⁸Be in the p3/2–p1/2 shell model with a Gaussian force, spin 2

⁸Be is modelled as two protons and two neutrons outside an inert ⁴He core, in the finite basis of the orbits 0p3/2 and 0p1/2 at ε = 0 and 3 MeV. They interact only through the force v exp(−r₁₂²/(0.8 b)²), for oscillator orbitals of length b, with v = −40, −40, 8 and 8 MeV in triplet-even, singlet-even, triplet-odd and singlet-odd states. Bound E, the lowest of the 17 levels with spin I = 2.

Bounds are rounded outwards (lower ones down, upper ones up). Gaps come from the printed numbers, and each set of other percentages is rounded to sum to 100%, counting any unlisted rest.

Diagonal elements of the interaction V, in MeV:
p3/2–p3/2, J = 0…3: −2.98, −1.76, −0.69, −2.53
p3/2–p1/2, J = 1, 2: −3.13, −2.53 (T = 0) and 0.23, −1.61 (T = 1)
p1/2–p1/2, J = 0, 1: −1.37, −1.99
Between J = 0 pairs in p3/2, p1/2, V ≈ [−2.98, −2.27; −2.27, −1.37].

Average over all determinants of protons (p3/2)², neutrons (p3/2)². Pair counts times means of the unrounded V, isospin 0 then 1, are 2.5·(−2.2960) + 3.5·(−1.0698) for p3/2–p3/2. With Σε = 0, this centroid, taken without regard to spin, is −9.48.

H is the sum over 6 pairs of V + (ε₁ + ε₂)/3, whose lowest eigenvalues, with their (J, T), are at least −4.074 (0, 1), −3.979 (1, 0), −2.528 (3, 0) and −1.950 (2, 1). So E ≥ 6·(−4.074) ≥ −24.45. By Yang's bound one pair state holds at most 4·10/(2·12) = 5/3 pairs, so filling the multiplets gives E ≥ 5·(−4.074) + 1·(−3.979) ≥ −24.35.

Minimizing ⟨H⟩ over two-body density matrices that obey necessary conditions gives a lower bound. Coupled to good angular momentum, the matrix has 15 entries, with ⟨I²⟩ = 6 (which fixes the spin only on average). D, Q and G require ⟨O†O⟩ ≥ 0 for O = aa, a†a† and a†a, and T1 and T2 require ⟨O†O + OO†⟩ ≥ 0 for a†a†a† and a†a†a, in blocks labelled by the rank and isospin of O. Where a row's optimum clearly violates a block not yet imposed, one is named.
conditions | blocks, largest size | E ≥ | gap | violated eigenvalue | time
D | 6, 3 | −21.05 | 57% | G(0, 1): −0.70 | 10 ms
DQ | 12, 3 | −21.05 | 57% | G(0, 1): −0.70 | 20 ms
DG | 14, 4 | −17.55 | 9.2% | T2(1/2, 1/2): −0.078 | 30 ms
DQG | 20, 4 | −17.55 | 9.2% | T2(1/2, 1/2): −0.078 | 30 ms
+T1 | 27, 5 | −17.34 | 6.4% | T2(1/2, 1/2): −0.062 | 30 ms
+T2 | 36, 17 | −17.03 | 2.2% | – | 70 ms
From above, diagonalization (29 states, 10 ms) gives −16.87. So −17.03 ≤ E ≤ −16.87 MeV, with the lower bound from the +T2 row, whose own certificate isn't printed. Gaps to that upper bound are shares of 7.39 MeV, the trial state's gain below the centroid.

In the trial state, the DQG certificate's squares make up its gap of 0.68 MeV (G 91%, D 9%). Of its 8 G blocks, these matter most. Listed, from unrounded values, are the lowest eigenvalue at the DQ optimum, the MeV lost if the block is dropped, its squares' value in the trial state, and the main transitions in its leading square.
block | eigenvalue | loss | value | transitions
(0, 1) | −0.70 | 1.7 | 0.02 | 75% p3/2→p3/2, 25% p1/2→p1/2
(1, 0) | −0.23 | 0.58 | 0.34 | 58% p1/2→p3/2, 25% p1/2→p1/2, 12% p3/2→p1/2
(1, 1) | −0.02 | 0.43 | 0.12 | 43% p3/2→p3/2, 42% p1/2→p3/2, 11% p3/2→p1/2
(2, 0) | 0.16 | 0.021 | 0.12 | 73% p1/2→p3/2, 27% p3/2→p1/2

The orbits' occupations (uncertified), and the number of pairs in the fullest J = 0 isotriplet:
optimum | p3/2 | p1/2 | pairs
DQ | 3.21 | 0.79 | <0.001
DQG | 3.42 | 0.58 | 1.71
+T1 | 3.37 | 0.63 | 1.59
+T2 | 3.34 | 0.66 | 1.30
diagonalization | 3.24 | 0.76 | 1.21

With ⟨H⟩ ≤ −16.87 added, the last rung proves that the lowest state has, on average, 3.09 to 3.56 nucleons in p3/2 and 0.44 to 0.91 in p1/2. So p3/2 holds at least 0.44 fewer than the 4 of simple filling.